Bounds on the magnetization of the Hubbard model on the stub chain at n = 1

Spin-½ electrons move on an infinite one-dimensional lattice with sites A, B and C in each cell. Each cell's bonds, with the far end's cell offset in brackets, are of two types:
  α (backbone): A–B, B–A(1), with t = 1
  β (stubs): A–C, with t = 2
Coordination numbers are 3 for A, 2 for B, and 1 for C.

  H = −Σ_bonds t T_ij + Σ_sites (U/2) q_i²,

with T_ij = Σ_σ (c†_iσ c_jσ + h.c.) and q_i = n_i − 1. Here U = 16. There is n = 1 electron per site. Let m be twice the total Sᶻ per site, and e(m) the lowest energy per site at that m. How large can m be in a ground state, with and without a field term −b m?

Bounds are rounded outwards (lower ones down, upper ones up), the lines' intercepts down and trial values Φ up. Percentages come from the printed numbers, and the percentage of saturation is rounded up.

Lower bounds come from Anderson's argument. In a symmetry-averaged state equivalent terms have equal means, so one cell of H − 2bSᶻ has the same mean as any cluster operator h with the same total coefficient for each type of term. That mean is at least the lowest level of h over all particle numbers. The coefficients are optimized on the sites B0 A1 B1 C1, and then on B0 A1 B1 C1 A2 B2 C2, there with T_ij and S_i·S_j allowed on further pairs (S_i the spin at i), in 2 s a point. Sites are named by position, so B1 is site B of cell 1. Upper bounds are from matrix-product states of bond dimension up to 56. The gap between the two is given relative to the energy 0.3675 that the lowest trial state gains over uncorrelated sites, filled at random so as to minimize just the on-site terms. These have energy 0.

At m = 1/9, with sites numbered from 1 as listed, the coefficients on four sites, at b = 0, round to
  h = −2(T_12 + T_23)/2 − 2 T_24 + 8 q_2² + 8(q_1² + q_3²)/2 + 8 q_4².
With 0, 1, 2, … electrons the lowest levels are about 24.00, 13.83, 6.55, 2.60, −1.172, 2.60, 6.55, 13.83, 24.00. The proved minimum gives e ≥ −1.1724/3 = −0.3908.

At m = 7/9, the coefficients on four sites, at b = 0.612, round to
  h = −2(T_12 + T_23)/2 − 2 T_24 + 8 q_2² + 8(q_1² + q_3²)/2 + 8 q_4² − 1.224 Sᶻ_2 − 1.224(Sᶻ_1 + Sᶻ_3)/2 − 1.224 Sᶻ_4.
The levels are about 24.00, 13.23, 6.27, 1.97, −1.837, 1.97, 6.27, 13.23, 24.00. The proved minimum gives e ≥ [−1.8367 + 0.612 × 7/3]/3 ≥ −0.1363.

The table's other lower bounds, including all those on 7 sites, come from separate certificates that are not shown. Unless stated otherwise, what follows uses the better lower bound in each row. Full polarization is m = 1. Each certificate holds at every m, as a line of slope b below e(m).
m | lower bound, 4 sites | lower bound, 7 sites | upper bound | gap | the better bound's line
0 | −0.3908 | −0.3679 | −0.3675 | 0.11% | −0.3679
1/9 | −0.3908 | −0.3679 | −0.3675 | 0.11% | −0.3679
1/3 | −0.3908 | −0.3679 | −0.3675 | 0.11% | −0.4243 + 0.169m
5/9 | −0.2723 | −0.2482 | −0.2473 | 0.24% | −0.5482 + 0.54m
2/3 | −0.2043 | −0.1880 | −0.1864 | 0.44% | −0.55 + 0.543m
7/9 | −0.1363 | −0.1255 | −0.1248 | 0.19% | −0.5642 + 0.564m
The fully polarized state is a single product state, with e(1) = 0 exactly.

Without a field, no line may lie above a trial energy at the ground state's m. Here the state with m = 0 reaches −0.3675, so m ≤ (−0.3675 + 0.5482)/0.54 ≤ 0.34. That is 34% of saturation at most. The lattice is bipartite and half filled, so Lieb's theorem gives finite periodic samples a ground state with m up to 1/3, from sublattices of 2 and 1 sites per cell. By convexity and spin reversal e(0) is the minimum, so full polarization costs at least 0.0000 + 0.3675 = 0.3675 and at most 0.0000 + 0.3679 = 0.3679 per site. To beat the state with m = 7/9, saturation needs b ≥ (0.0000 + 0.1248)/(2/9) ≥ 0.561.

In a field, m minimizes e − bm. A line a + sm and a trial value Φ of e − bm then require a + (s − b)m ≤ Φ.
  At b = 0.12 the state with m = 1/3 reaches −0.4075, so m ≥ (−0.4075 + 0.3679)/(0 − 0.12) ≥ 0.33 and m ≤ (−0.4075 + 0.5482)/(0.54 − 0.12) ≤ 0.34.
  At b = 0.22 the state with m = 1/3 reaches −0.4408, so m ≥ (−0.4408 + 0.3679)/(0 − 0.22) ≥ 0.33 and m ≤ (−0.4408 + 0.5482)/(0.54 − 0.22) ≤ 0.34.
  At b = 0.34 the state with m = 1/3 reaches −0.4808, so m ≥ (−0.4808 + 0.3679)/(0 − 0.34) ≥ 0.33 and m ≤ (−0.4808 + 0.5482)/(0.54 − 0.34) ≤ 0.34.
  At b = 0.46 the state with m = 1/3 reaches −0.5208, so m ≥ (−0.5208 + 0.3679)/(0 − 0.46) ≥ 0.33 and m ≤ (−0.5208 + 0.5482)/(0.54 − 0.46) ≤ 0.35.

Convexity also brackets the field that holds a given m between chords (lower limits under 0.01 are left out):
  m = 1/9: b ≤ (−0.3675 + 0.3679)/(2/9) ≤ 0.01
  m = 1/3: b ≤ (−0.2473 + 0.3679)/(2/9) ≤ 0.55
  m = 5/9: b ≥ (−0.2482 + 0.3675)/(2/9) ≥ 0.53 and b ≤ (−0.1248 + 0.2482)/(2/9) ≤ 0.56
  m = 2/3: b ≥ (−0.1880 + 0.3675)/(1/3) ≥ 0.53 and b ≤ (0.0000 + 0.1880)/(1/3) ≤ 0.57
  m = 7/9: b ≥ (−0.1255 + 0.2473)/(2/9) ≥ 0.54 and b ≤ (0.0000 + 0.1255)/(2/9) ≤ 0.57